Certified correlations of the spin-½ Ising chain with a field along z

Each site n ∈ ℤ has a spin Sₙ of length ½ (ħ = 1), and

H = Σₙ [−SˣₙSˣₙ₊₁ − 0.75 Sᶻₙ].

Bound the mean of O = SᶻₙSᶻₙ₊₁, averaged over n, in every ground state, and then other correlations.

Bounds are rounded outwards (lower ones down, upper ones up). Widths come from the printed bounds.

The spectrum of O runs from −0.25 to 0.25. A matrix-product state of bond dimension χ = 16 has energy at most U = −0.41798 per site. A ground state of H is a trial state for H + tΣₙO, so if that operator's energy is at least L(t), then t⟨O⟩ ≥ L(t) − U.

For t = 0.25, that operator is the sum of the translates of

K = −0.36 Sˣ₁Sˣ₂ − 0.28 Sˣ₂Sˣ₃ − 0.36 Sˣ₃Sˣ₄ − 0.12 Sᶻ₁ − 0.255 Sᶻ₂ − 0.255 Sᶻ₃ − 0.12 Sᶻ₄ + 0.14 Sᶻ₁Sᶻ₂ − 0.03 Sᶻ₂Sᶻ₃ + 0.14 Sᶻ₃Sᶻ₄.

The sectors of K begin at −0.374 for even parity under Π(−1)^(s − m) and −0.361 for odd. So ⟨O⟩ ≥ (−0.374 + 0.41798)/0.25 ≥ 0.175.

For t = −0.5, take

K = −0.4 Sˣ₁Sˣ₂ − 0.2 Sˣ₂Sˣ₃ − 0.4 Sˣ₃Sˣ₄ − 0.1 Sᶻ₁ − 0.275 Sᶻ₂ − 0.275 Sᶻ₃ − 0.1 Sᶻ₄ + 0.1 Sᶻ₁Sᶻ₂ − 0.7 Sᶻ₂Sᶻ₃ + 0.1 Sᶻ₃Sᶻ₄.

The sectors of K begin at −0.534 for even parity and −0.495 for odd. So ⟨O⟩ ≤ (−0.534 + 0.41798)/(−0.5) ≤ 0.233.

Averaged over translations, any state's density matrix on S₁…S₇ has equal marginals on its first and last six spins. Minimizing the energy over all such matrices, at round values of t picked with hindsight from the optimization below, gives:

t | L(t) | ⟨O⟩
−0.2 | −0.4626 | ≤ 0.224
−0.1 | −0.4403 | ≤ 0.224
−0.05 | −0.4294 | ≤ 0.229
0.05 | −0.4080 | ≥ 0.199
0.1 | −0.3977 | ≥ 0.202
0.2 | −0.3784 | ≥ 0.197

With t optimized for each side, and shown rounded, the interval closes as follows. Each row rests on separate certificates, which are not printed. At infinite t, H drops out, which leaves a bound on O alone, such as an end of its spectrum. Widths are fractions of the operator's spectral range.

cluster | L(0) | best t (lower, upper) | ⟨O⟩ | width | time
S₁S₂ | −0.451 | 0.40, −∞ | 0.168 to 0.25 | 16% | 0.04 s
S₁S₂S₃ | −0.429 | 0.40, −1.05 | 0.168 to 0.237 | 14% | 0.05 s
S₁…S₄ | −0.42251 | 0.244, −0.51 | 0.176 to 0.232 | 11% | 0.05 s
S₁…S₅ | −0.4201 | 0.168, −0.30 | 0.188 to 0.228 | 8.0% | 0.07 s
S₁…S₆ | −0.4191 | 0.125, −0.20 | 0.197 to 0.225 | 5.6% | 0.2 s
S₁…S₇ | −0.41854 | 0.096, −0.13 | 0.203 to 0.223 | 4.0% | 1 s

Without any U, S₁…S₇ allows −0.25 to 0.25; with U = −0.39 (χ = 1), 0.099 to 0.249.

The same method bounds other means. The last two columns, from the density matrix that gives L(0) and from the trial state, are uncertified.

operator | spectral range | proved on S₁…S₇ | width | at L(0) | trial state
SˣₙSˣₙ₊₁ | 0.5 | 0.081 to 0.105 | 4.8% | 0.092 | 0.089
Sᶻₙ | 1 | 0.418 to 0.450 | 3.2% | 0.435 | 0.439
SᶻₙSᶻₙ₊₁ | 0.5 | 0.203 to 0.223 | 4.0% | 0.214 | 0.217
SʸₙSʸₙ₊₁ | 0.5 | −0.075 to −0.059 | 3.2% | −0.067 | −0.068
SˣₙSˣₙ₊₂ | 0.5 | 0.037 to 0.070 | 6.6% | 0.053 | 0.046
SᶻₙSᶻₙ₊₂ | 0.5 | 0.178 to 0.204 | 5.2% | 0.192 | 0.195
SʸₙSʸₙ₊₂ | 0.5 | −0.020 to −0.002 | 3.6% | −0.011 | −0.011
SˣₙSˣₙ₊₃ | 0.5 | 0.020 to 0.059 | 7.8% | 0.039 | 0.026
SᶻₙSᶻₙ₊₃ | 0.5 | 0.176 to 0.203 | 5.4% | 0.190 | 0.193